The spin of four strongly repelling electrons on a Möbius ladder with 5 rungs

The 10 sites have one orbital each, and the 15 bonds are 1–2–…–10, 1–6, 1–10, 2–7, 3–8, 4–9 and 5–10. The Hamiltonian is H = −t Σ hᵢⱼ + U Σ nᵢ↑nᵢ↓, where hᵢⱼ = Σσ (c†ᵢσ cⱼσ + h.c.) hops along a bond. Here t = 1, so energies are in units of t.

This finite Hubbard model holds four electrons, and E(S) is its lowest energy with total spin S. Which spin does the ground state have at large U, and from which U on can that be proved?

Each U that suffices for the proof is rounded up, as are bounds marked ≤. Ratios come from the printed numbers.

The one-electron levels are ±3, ±1.61803 (twice) and ±0.61803 (twice). The fully polarized state fills the lowest four, for an energy of −6.8541 at any U. Let T be the hopping, P project on states with no doubly occupied site, and Q = 1 − P. At U = ∞ only PTP is left.

S | multiplets in P | in Q | lowest of T | lowest of PTP
0 | 420 | 405 | −9.2361 | −7.1861
1 | 630 | 360 | −9.2361 | −7.5235
2 | 210 | 0 | −6.8541 | −6.8541

The triplet wins at U = ∞, and since that state feels no repulsion, its energy E* ≈ −7.5235 is an upper bound at every U. For another spin, let γ be the height of PTP above E*, and κ the depth of T below E*, so that Q(H − E*)Q ≥ U − κ. With B = QTP, the Schur complement shows that this spin lies above E* once U > κ + ‖B(PTP − E*)⁻¹B†‖, and more crudely once U > κ + ‖B‖²/γ. For S = 0 the crude value is about 1.7126 + 22.05/0.3374. Keeping all of QHQ gives the exact U at which the spin passes E*. Each value is rounded up and verified (0.7 s in all), and covers every larger U. S = 2 has no states in Q, and stays above E*.

S | κ | γ | ‖B‖² | U that suffices: crude | with the resolvent | with all of QHQ
0 | 1.7126 | 0.3374 | 22.05 | 67.1 | 26.8 | 21.2

So the ground state is a triplet for every U ≥ 21.2. The crude test asks for 3.2 times that, and the resolvent for 1.26 times. The triplet's own energy is lower at finite U, and an upper bound found at one U holds for all smaller U. Using it in place of E* extends the proof a step at a time.

from U | E(1) ≤ | first other spin to reach it | proved down to U
21.2 | −7.8080 | 0 | 9.95
9.95 | −8.0554 | 0 | 6.07
6.07 | −8.2716 | 0 | 4.08
4.08 | −8.4582 | 0 | 2.87
2.87 | −8.6168 | 0 | 2.07
2.07 | −8.7487 | 0 | 1.52
1.52 | −8.8552 | 0 | 1.13
1.13 | −8.9398 | 0 | 0.84

Together these prove S = 1 for all U ≥ 0.84, where we stop. Uncertified values of E(S) − E*, for the spins that depend on U, are:

U | S = 0 | S = 1
1 | −1.367 | −1.446
2 | −1.109 | −1.238
5 | −0.637 | −0.839
10 | −0.282 | −0.530
20 | −0.017 | −0.300
50 | 0.183 | −0.129
100 | 0.258 | −0.066

Other electron numbers N < 10 go the same way, where no spin has over 2600 multiplets. Each other spin listed has no states in Q, and so stays above E* at every U.

N | E* | other S | κ | γ
2 | −5.4923 (S = 0) | 1 | −0.8743 | 0.8743
3 | −6.5655 (S = 1/2) | 3/2 | −0.3294 | 0.3294